Stark shift of isopropylsilane at 300 kV/cm

Treat isopropylsilane (SMILES CC(C)[SiH3]) as a rigid rotor with principal axes a, b and c, ignoring nuclear spin. Its calculated dipole (B3LYP/def2-SVPD) is 0.79 D along the a axis and 0.27 D along the c axis. With no angular momentum about the field, a state is a function of the field's direction n = (x, y, z) in the frame (a, b, c). In GHz, with its rounded rotational constants, a coupling of 0.5034 per D·kV/cm and L = −i n×∇ on the unit sphere,

H = 7.33 L_x² + 4.05 L_y² + 2.93 L_z² − 119x − 41z.

Bound its lowest eigenvalue E, and how well 300 kV/cm orients the dipole. All claims are about this model, not about experiment.

Bounds, including derived ones and any figure marked "at least", are rounded outwards (lower ones down, upper ones up), and the field term's minimum is rounded down. Gaps and percentages come from the printed bounds.

The field term alone gives E ≥ −125.866. To use the kinetic energy, take Barta's bound E ≥ min Hψ/ψ with ψ = exp(k·n). The linear part of this local energy is (6.98k_x − 119)x + (11.38k_z − 41)z, when k_y = 0, and the rest is −7.33(n×k)_x² − 4.05(n×k)_y² − 2.93(n×k)_z². Cancelling the linear part, with k ≈ (17, 0, 3.6), proves E ≥ −1230, worse than before. The better choice k = (3.54, 0, 1.08) has

Hψ/ψ ≈ −94.291x − 28.71z − 4.724x² + 30.968xz − 45.267y² − 50.753z².

Add 55.54(x² + y² + z² − 1), which is zero, and complete the squares:

50.82(x + 0.3047z − 0.9278)² + 10.27y² + 0.06897(z + 0.1549)² − 99.282.

Done in exact fractions, this gives E ≥ −99.29.

From above, k = (3.96, 0, 1.2) has |⟨n⟩| = coth 2|k| − 1/(2|k|) = 0.8791637, with |k| = 4.137826, and energy (0.8791637/4.137826)(3.49·3.96² + 5.69·1.2² − 119·3.96 − 41·1.2). Hence E ≤ −97.208.

For a convergent ladder, keep the spherical harmonics up to J, and within the rest replace the field term by its minimum, about −125.866. That lowers H and leaves only shell J + 1 coupled; higher shells lie above 2.93(J + 2)(J + 3) − 125.866. At J = 0 the coupled levels solve E = −119²/[3(−118.9 − E)] − 41²/[3(−114.5 − E)], the rest of shell 1 lies at −115.6, and the bound is the least of all these.

J | lower | Ritz (upper) | gap/|E| | time
0 | −153 | 0 | 157% | 4 ms
1 | −142 | −69 | 75% | 4 ms
2 | −124 | −89 | 36% | 5 ms
3 | −104.9 | −95.5 | 9.7% | 5 ms
4 | −97.80 | −97.00 | 0.82% | 6 ms
5 | −97.288 | −97.236 | 0.053% | 8 ms
6 | −97.2616 | −97.2589 | 0.0028% | 10 ms
7 | −97.260450 | −97.260355 | 9.8×10⁻⁵% | 10 ms
8 | −97.260418 | −97.260414 | 4.1×10⁻⁶% | 20 ms

So the exponentials miss E by 2.1% from below and 0.054% from above, and the ladder passes them at J = 4 and J = 5. Second-order perturbation theory, −(119²/6.98 + 41²/11.38)/3 = −726, is too low by at least 620. Harmonic libration about the field, with quanta 29.24 and 31.93, gives half their sum less 125.866, or −95.28, too high by at least 1.9. Taken alone, the dipole along a gives [−92.000, −91.999] and the dipole along c gives [−22.448, −22.447]; their sum is too low by at least 17.

E is concave in the field, and its slope against the relative field is −√(119² + 41²)⟨cos⟩, for the angle between dipole and field. At 297 and 303 kV/cm it is at least −96.15513 and −98.36648, against at most −97.26041 midway. So (−96.15513 + 97.26041)/0.01 ≤ √(119² + 41²)⟨cos⟩ ≤ (−97.26041 + 98.36648)/0.01, and for isopropylsilane ⟨cos⟩ lies in [0.87814, 0.87878]. The last Ritz state has ⟨n⟩ = (0.842, 0, 0.252), uncertified, for a dipole along (0.945, 0, 0.326). The next eigenvalue of this H, 6.98 above E without a field, lies in [−65.19668, −65.19661] by the last row's matrices, which is 32.0637 to 32.0639 above it.

Gaps and ratios use the printed bounds unless stated. Intermediate decimals and uncertified values are each rounded from full precision. The comparisons with E use the table's best bounds, which are tighter than the worked exponentials'.